Temple's inequality for the quantum Fredrickson–Andersen model on a star with three arms

The bonds ⟨ij⟩ are 1–2, 1–3, 1–4. Each site is 0 or 1 (excited, at energy δ), and at least one is excited. A site flips with amplitude −g times its number of excited neighbours. Enclose the lowest eigenvalue E₀ for
  (a) g = 3; δ = −4
  (b) g = 2; δ = 1 on site 1 and 3 elsewhere
  (c) g = 2; δ = 3

Bounds on energies and overlaps are rounded outwards (lower ones down, upper ones up). Percentages come from the rounded numbers as printed.

(a) No off-diagonal element is positive, so by Perron–Frobenius some ground state is nonnegative and has every symmetry. Up to the site permutations (2 3 4) and (2 3), the amplitudes (with their weights) are ψ₁ on 1000 (1), ψ₂ on 0100 (3), ψ₃ on 1100 (3), ψ₄ on 0110 (3), ψ₅ on 1110 (3), ψ₆ on 0111 (1), ψ₇ on 1111 (1). The weight w counts the configurations that share an amplitude. H is symmetric for the squared norm Σ wψ², and ⟨H⟩ = Σ wψ(Hψ)/Σ wψ². On the amplitudes, H acts as
  (Hψ)₁ = −4ψ₁ − 9ψ₃
  (Hψ)₂ = −4ψ₂ − 3ψ₃
  (Hψ)₃ = −3ψ₁ − 3ψ₂ − 8ψ₃ − 6ψ₅
  (Hψ)₄ = −8ψ₄ − 6ψ₅
  (Hψ)₅ = −6ψ₃ − 6ψ₄ − 12ψ₅ − 3ψ₇
  (Hψ)₆ = −12ψ₆ − 9ψ₇
  (Hψ)₇ = −9ψ₅ − 9ψ₆ − 16ψ₇

Delete row and column 7. What is left maps (2, 1, 3, 2, 4, 1) to (−35, −13, −57, −40, −78, −12), so none of its levels is below the smallest entry-by-entry ratio of the second vector to the first (Barta). By interlacing, the second level of these equations is at least β = −20. Then ⟨(H − E₀)(H − β)⟩ ≥ 0 gives E₀ ≥ ⟨H⟩ − σ²/(β − ⟨H⟩), for a state of variance σ² with ⟨H⟩ < β (Temple), while E₀ ≤ ⟨H⟩.

ψ = (0, 0, 0, 0, 1, 2, 3) has Hψ = (0, 0, −6, −6, −21, −51, −75), and
  ⟨ψ|ψ⟩ = 3 + 4 + 9 = 16
  ⟨ψ|Hψ⟩ = −63 − 102 − 225 = −390
  ⟨Hψ|Hψ⟩ = 108 + 108 + 1323 + 2601 + 5625 = 9765
So ⟨H⟩ = −390/16 = −195/8 = −24.375 and σ² = 9765/16 − (390/16)² ≈ 16.1719. In terms of the three sums, Temple's bound is (β⟨ψ|Hψ⟩ − ⟨Hψ|Hψ⟩)/(β⟨ψ|ψ⟩ − ⟨ψ|Hψ⟩), so E₀ ≥ [−20·(−390) − 9765]/[−20·16 + 390] = −393/14 ≥ −28.0715.

ψ = (1, 0, 2, 2, 5, 10, 15) has Hψ = (−22, −6, −49, −46, −129, −255, −375), and
  ⟨ψ|ψ⟩ = 1 + 12 + 12 + 75 + 100 + 225 = 425
  ⟨ψ|Hψ⟩ = −22 − 294 − 276 − 1935 − 2550 − 5625 = −10702
  ⟨Hψ|Hψ⟩ = 484 + 108 + 7203 + 6348 + 49923 + 65025 + 140625 = 269716
So ⟨H⟩ = −10702/425 ≤ −25.1811 and σ² = 269716/425 − (10702/425)² ≈ 0.5342. Then E₀ ≥ [−20·(−10702) − 269716]/[−20·425 + 10702] ≥ −25.2843. This state's squared overlap with the ground state is at least (β − ⟨H⟩)/(β − E₀) (Eckart), and so by the lower bound at least 0.980.

Hence −25.2843 ≤ E₀ ≤ −25.1811, a gap of 1.1% of the trial energy's depth below the best unsymmetrized configuration (at −16). Numerically (uncertified) E₀ ≈ −25.2052, so the lower bound has 77% of the slack.

(b) Now
  (Hψ)₁ = ψ₁ − 6ψ₃
  (Hψ)₂ = 3ψ₂ − 2ψ₃
  (Hψ)₃ = −2ψ₁ − 2ψ₂ + 4ψ₃ − 4ψ₅
  (Hψ)₄ = 6ψ₄ − 4ψ₅
  (Hψ)₅ = −4ψ₃ − 4ψ₄ + 7ψ₅ − 2ψ₇
  (Hψ)₆ = 9ψ₆ − 6ψ₇
  (Hψ)₇ = −6ψ₅ − 6ψ₆ + 10ψ₇

Delete row and column 3. What is left maps (1, 1, 3, 4, 4, 5) to (1, 3, 2, 6, 6, 2), so β = 2/5.

ψ = (4, 1, 2, 1, 1, 0, 1) has Hψ = (−8, −1, −6, 2, −7, −6, 4), and
  ⟨ψ|ψ⟩ = 16 + 3 + 12 + 3 + 3 + 1 = 38
  ⟨ψ|Hψ⟩ = −32 − 3 − 36 + 6 − 21 + 4 = −82
  ⟨Hψ|Hψ⟩ = 64 + 3 + 108 + 12 + 147 + 36 + 16 = 386
So ⟨H⟩ = −82/38 = −41/19 ≤ −2.1578 and σ² = 386/38 − (82/38)² ≈ 5.5014. Then E₀ ≥ [(2/5)·(−82) − 386]/[(2/5)·38 + 82] = −349/81 ≥ −4.3087.

ψ = (15, 3, 9, 3, 6, 2, 4) has Hψ = (−39, −9, −24, −6, −14, −6, −8), and
  ⟨ψ|ψ⟩ = 225 + 27 + 243 + 27 + 108 + 4 + 16 = 650
  ⟨ψ|Hψ⟩ = −585 − 81 − 648 − 54 − 252 − 12 − 32 = −1664
  ⟨Hψ|Hψ⟩ = 1521 + 243 + 1728 + 108 + 588 + 36 + 64 = 4288
So ⟨H⟩ = −1664/650 = −2.56 and σ² = 4288/650 − (1664/650)² ≈ 0.0433. Then E₀ ≥ [(2/5)·(−1664) − 4288]/[(2/5)·650 + 1664] = −6192/2405 ≥ −2.5747. This state's squared overlap with the ground state is at least 0.995.

Hence −2.5747 ≤ E₀ ≤ −2.56, a gap of 0.41% of the trial energy's depth below the best unsymmetrized configuration (at 1). Numerically E₀ ≈ −2.5685, so the upper bound has 58% of the slack.

(c) Now
  (Hψ)₁ = 3ψ₁ − 6ψ₃
  (Hψ)₂ = 3ψ₂ − 2ψ₃
  (Hψ)₃ = −2ψ₁ − 2ψ₂ + 6ψ₃ − 4ψ₅
  (Hψ)₄ = 6ψ₄ − 4ψ₅
  (Hψ)₅ = −4ψ₃ − 4ψ₄ + 9ψ₅ − 2ψ₇
  (Hψ)₆ = 9ψ₆ − 6ψ₇
  (Hψ)₇ = −6ψ₅ − 6ψ₆ + 12ψ₇

Delete row and column 3. What is left maps (1, 1, 2, 2, 3, 3) to (3, 3, 4, 4, 9, 6), so β = 2.

ψ = (4, 1, 3, 1, 2, 1, 1) has Hψ = (−6, −3, 0, −2, 0, 3, −6), and
  ⟨ψ|ψ⟩ = 16 + 3 + 27 + 3 + 12 + 1 + 1 = 63
  ⟨ψ|Hψ⟩ = −24 − 9 − 6 + 3 − 6 = −42
  ⟨Hψ|Hψ⟩ = 36 + 27 + 12 + 9 + 36 = 120
So ⟨H⟩ = −42/63 = −2/3 ≤ −0.6666 and σ² = 120/63 − (42/63)² ≈ 1.4603. Then E₀ ≥ [2·(−42) − 120]/[2·63 + 42] = −17/14 ≥ −1.2143.

ψ = (12, 4, 8, 3, 5, 2, 3) has Hψ = (−12, −4, −4, −2, −5, 0, −6), and
  ⟨ψ|ψ⟩ = 144 + 48 + 192 + 27 + 75 + 4 + 9 = 499
  ⟨ψ|Hψ⟩ = −144 − 48 − 96 − 18 − 75 − 18 = −399
  ⟨Hψ|Hψ⟩ = 144 + 48 + 48 + 12 + 75 + 36 = 363
So ⟨H⟩ = −399/499 ≤ −0.7995 and σ² = 363/499 − (399/499)² ≈ 0.0881. Then E₀ ≥ [2·(−399) − 363]/[2·499 + 399] = −1161/1397 ≥ −0.8311. This state's squared overlap with the ground state is at least 0.988.

Hence −0.8311 ≤ E₀ ≤ −0.7995, a gap of 0.83% of the trial energy's depth below the best unsymmetrized configuration (at 3). Numerically E₀ ≈ −0.8071, so the lower bound has 76% of the slack.